A Delsarte–Yudin test of an extended cyclic code of length 7 and dimension 4 over GF(3) as a ground state of exp(−2r²) on S¹³

N = 81 classical particles lie on the unit sphere in ℝ¹⁴, and r is the chord between two. The energy E sums exp(−2r²) over all 3240 pairs, and E₀ is its minimum. The candidate is the sequences of length 6 over GF(3) that obey the linear recurrence with characteristic polynomial z⁴ + z³ + 2z + 2, each followed by its sum, with each symbol replaced by a vertex of an equilateral triangle centred at 0 and the whole vector normalized.

Bounds are rounded outwards (lower ones down, upper ones up). Unlike other decimals, differences from a bound (also as percentages) use its printed value, and shares of the slack are rounded so that they add up.

Words that differ in w places have the inner product 1 − (3/14)w. The code is linear, and listing it gives each word's partners as 10 at w = 3, 30 at w = 4, 18 at w = 5, 16 at w = 6, 6 at w = 7.

With t = x·y = 1 − r²/2, a pair has f(t) = exp(4t − 4). The zonal polynomials of S¹³ are P₁ = t, P₂ = (14t² − 1)/13, P₃ = (16t³ − 3t)/13, P₄ = (96t⁴ − 32t² + 1)/65, … Decimals are calculated from unrounded values, and then rounded.
t | partners n | f | P₂ | P₃ | P₄
−1/2 | 6 | 0.002478752 | 5/26 | −1/26 | −1/65
−2/7 | 16 | 0.005840977 | 1/91 | 166/4459 | −467/31213
−1/14 | 18 | 0.01376379 | −1/14 | 11/686 | 31/2401
1/7 | 30 | 0.03243324 | −5/91 | −131/4459 | 929/156065
5/14 | 10 | 0.07642629 | 11/182 | −235/8918 | −3649/156065
So E/N = ½ Σ n f = 1.046668. The candidate's structure factors S_k = 1 + Σ n P_k are S₁ = 0, S₂ = 0, S₃ = 324/637, S₄ = 131949/156065, so it's a 2-design. Any configuration's S_k are sums of squares, and for h = Σ c_k P_k,
2E/N = 81c₀ − h(1) + Σ n (f − h) + Σ_(k≥1) c_k S_k.
A bound needs h ≤ f and c₁, c₂, … ≥ 0.

In an ideal 3-design, the 80 partners would have Σt = −1, Σt² = 67/14, Σt³ = −1. Gauss quadrature puts them at the roots of 924t² + 182t − 53, that is at −0.3574, 0.1605, with weights 26.72, 53.28. Let h touch f nearby. The divided differences of f at −1/3, −1/3, 1/5, 1/5 are
order 0: 0.00482795, 0.00482795, 0.0407622, 0.0407622
order 1: 0.0193118, 0.06737673, 0.1630488
order 2: 0.09012174, 0.1793852
order 3: 0.1673689
Newton's products expand as
t + 1/3 = 1/3 + P₁
(t + 1/3)² = 23/126 + (2/3) P₁ + (13/14) P₂
(t + 1/3)²(t − 1/5) = 1/90 + (119/720) P₁ + (13/30) P₂ + (13/16) P₃
So h = 0.02957566 + 0.1070553 P₁ + 0.156211 P₂ + 0.1359873 P₃. The slack f − h = (t + 1/3)²(t − 1/5)² f⁽⁴⁾(ξ)/24 is nonnegative, like every derivative of f. Hence E₀/N ≥ (81c₀ − h(1))/2 ≈ (81 × 0.02957566 − 0.4288293)/2, and
0.9833 ≤ E₀/N ≤ 1.0467.

These bounds differ by 0.0634, which is 28% of the 0.226 saved over random positions. Of the slack, 7.7% comes from t = −1/2, 0.9% from t = −2/7, 11.5% from t = −1/14, 3.4% from t = 1/7, 21.8% from t = 5/14 and 54.7% from S₃. The candidate is not a ground state: numerical descent reaches a verified E/N ≤ 0.9946, which is below the candidate's E/N by 0.0521, or 82% of the gap. So 0.9833 ≤ E₀/N ≤ 0.9946.

Lower degrees give 0.69 (degree 1, contacts at −0.013) and 0.83 (degree 2, contacts at −1, 0.048).